TM gap above band 5 of a rectangular photonic crystal of round rods, with plane group p2mm

Light in the plane of an infinite crystal obeys −∇²E = (2πν)² εE, for the field perpendicular to the plane, where ν is 1 over the vacuum wavelength. The cell is spanned by perpendicular vectors of lengths 1 and 1.5. With centres in fractional coordinates, ε = 16 in a disc of radius 0.08 centred at (1/2, 1/2); ε = 16 in discs of radius 0.17 centred at (1/4, 0.2), (1/4, 0.8), (3/4, 0.2) and (3/4, 0.8); and ε = 2 elsewhere. Bound max ν₅(k) and min ν₆(k) over the Brillouin zone.

Bounds, including that on |k|, are rounded outwards (lower ones down, upper ones up). So are the percentages that bound gap/midgap, which come from the printed bounds on ν.

Wave vectors are listed in the reciprocal basis, so exp(2πi G·r) is periodic for integers G = (h, j), and |G|² = h² + (4/9)j². The discs fill f = π×0.08²/1.5 ≈ 0.01340 and 4×π×0.17²/1.5 ≈ 0.2421 of the cell. So ε has mean 5.577 and Fourier coefficients 14 × Σ f F S, where F = 2J₁(x)/x at x = 2π|G| × radius, and S is the mean of exp(−2πi G·r) over the centres. These are the first few, with each entry calculated from unrounded values:

G | G² | x | F | S | coefficient
(0, 1) | 4/9 | 0.34, 0.71 | 0.986, 0.938 | −1, 0.309 | 0.797
(1, 0) | 1 | 0.50, 1.07 | 0.969, 0.864 | −1, 0 | −0.182
(1, 1) | 13/9 | 0.60, 1.28 | 0.955, 0.808 | 1, 0 | 0.179
(0, 2) | 16/9 | 0.67, 1.42 | 0.945, 0.767 | 1, −0.809 | −1.926
(1, 2) | 25/9 | 0.84, 1.78 | 0.915, 0.653 | −1, 0 | −0.172
(2, 0) | 4 | 1.01, 2.14 | 0.879, 0.528 | 1, −1 | −1.626
(0, 3) | 4 | 1.01, 2.14 | 0.879, 0.528 | −1, −0.809 | −1.614

Write [g] for a function's matrix in the kept plane waves. Ritz's method, with [ε], gives upper bounds. By Cauchy–Schwarz, multiplication by a positive g is at least the operator that is [1/g]⁻¹ on those waves and 0 on the rest. Apply that to g = c − ε, with a constant c > 16. The omitted waves then decouple and see ε = c. So replacing [ε] by c − [1/g]⁻¹ gives lower bounds, so long as each omitted wave has |k + G|² ≥ cν².

Symmetry and time reversal leave 1/4 of the zone, a quadrilateral with corners Γ = (0, 0), Y = (0, 1/2), X = (1/2, 0) and S = (1/2, 1/2). There |k| ≤ 0.601, so c = (least omitted |G| − 0.601)²/0.54², rounded down, serves up to ν = 0.54. Where a coarse search puts the edges:

waves | next G² | c | ν₅ at S | ν₆ at X | time
15 | 4 | 6.71 | ≤ 0.451, no lower bound | ≤ 0.487, no lower bound | 4 ms
47 | 97/9 | 24.6 | [0.388, 0.432] | [0.428, 0.463] | 9 ms
133 | 256/9 | 76.8 | [0.4206, 0.4251] | [0.4529, 0.4569] | 28 ms
349 | 676/9 | 223 | [0.42349, 0.42436] | [0.45558, 0.45633] | 0.3 s

With 349 waves, the symmetry points and corners have:

k | vacuum ν² | ν₅ | ν₆
Γ | 0, 4/9 (×2), 1 (×2), 13/9 (×4) | [0.351, 0.352] | [0.458, 0.460]
Y | 1/9 (×2), 1 (×2), 10/9 (×4) | [0.395, 0.397] | [0.467, 0.469]
X | 1/4 (×2), 25/36 (×4) | [0.395, 0.397] | [0.455, 0.457]
S | 13/36 (×4), 5/4 (×4) | [0.423, 0.425] | [0.505, 0.506]

The quadratic form is convex in k. So on a triangle, the top Ritz value in the centre's five lowest states is greatest at a corner, and bounds ν₅ from above. Five triangles give ν₅ ≤ 0.4472:

corners | its ν there
Γ, Y, (1/4, 1/4) | 0.3622, 0.4171, 0.3871
Γ, X, (1/4, 1/4) | 0.3752, 0.4185, 0.3881
(1/4, 1/4), Y, (1/4, 1/2) | 0.3954, 0.4027, 0.4138
(1/4, 1/4), (1/4, 1/2), S | 0.3989, 0.4133, 0.4404
(1/4, 1/4), X, S | 0.3964, 0.4082, 0.4472

For ν₆, take the lower-bound form, replace it by its tangent in k at the centre, and add a large penalty, of rank five, on its own five lowest states there. The least eigenvalue is then at most ν₆², and concave in k, so it's least at a corner. Five triangles give ν₆ ≥ 0.4341:

corners | its ν there
Γ, Y, (1/4, 1/4) | 0.4473, 0.4452, 0.4747
Γ, (1/4, 0), (1/4, 1/4) | 0.4404, 0.4807, 0.4798
(1/4, 0), X, (1/4, 1/4) | 0.4809, 0.4346, 0.4812
(1/4, 1/4), Y, S | 0.4794, 0.4388, 0.4709
(1/4, 1/4), X, S | 0.4770, 0.4341, 0.4833

Now bisect the worst cell repeatedly, each half keeping its parent's bound if that is better.

triangles | max ν₅ ≤ | min ν₆ ≥ | gap/midgap ≥ | time
2 + 2 | 0.4658 | 0.4093 | not proved | 0.1 s
5 + 5 | 0.4472 | 0.4341 | not proved | 0.5 s
20 + 20 | 0.4246 | 0.4527 | 6.4% | 2.1 s
80 + 80 | 0.4244 | 0.4555 | 7.0% | 8.6 s

So 0.4244 < ν < 0.4555 has no TM mode. Conversely ν₅ ≥ 0.42349 at S and ν₆ ≤ 0.45633 at X, which encloses both edges and limits the ratio to 7.5%. Before rounding, the cutoff's uncertainty in those two levels makes up nearly all of the enclosures' combined width. Those two Ritz states hold 76% and 56% of their electric energy where ε = 16.

TE modes fill this gap: band 4 runs from below 0.357 at S to above 0.502 at Y.

With 147 waves and other sizes:

radius | max ν₅ | min ν₆
0.065, 0.155 | [0.451, 0.460] | [0.478, 0.484]
0.075, 0.165 | [0.429, 0.436] | [0.460, 0.466]
0.085, 0.175 | [0.409, 0.415] | [0.441, 0.448]
0.095, 0.185 | [0.391, 0.396] | [0.419, 0.426]

Raising ε anywhere lowers every frequency, so 0.436 < ν < 0.441 stays free of TM modes even if each radius errs independently by up to 0.005.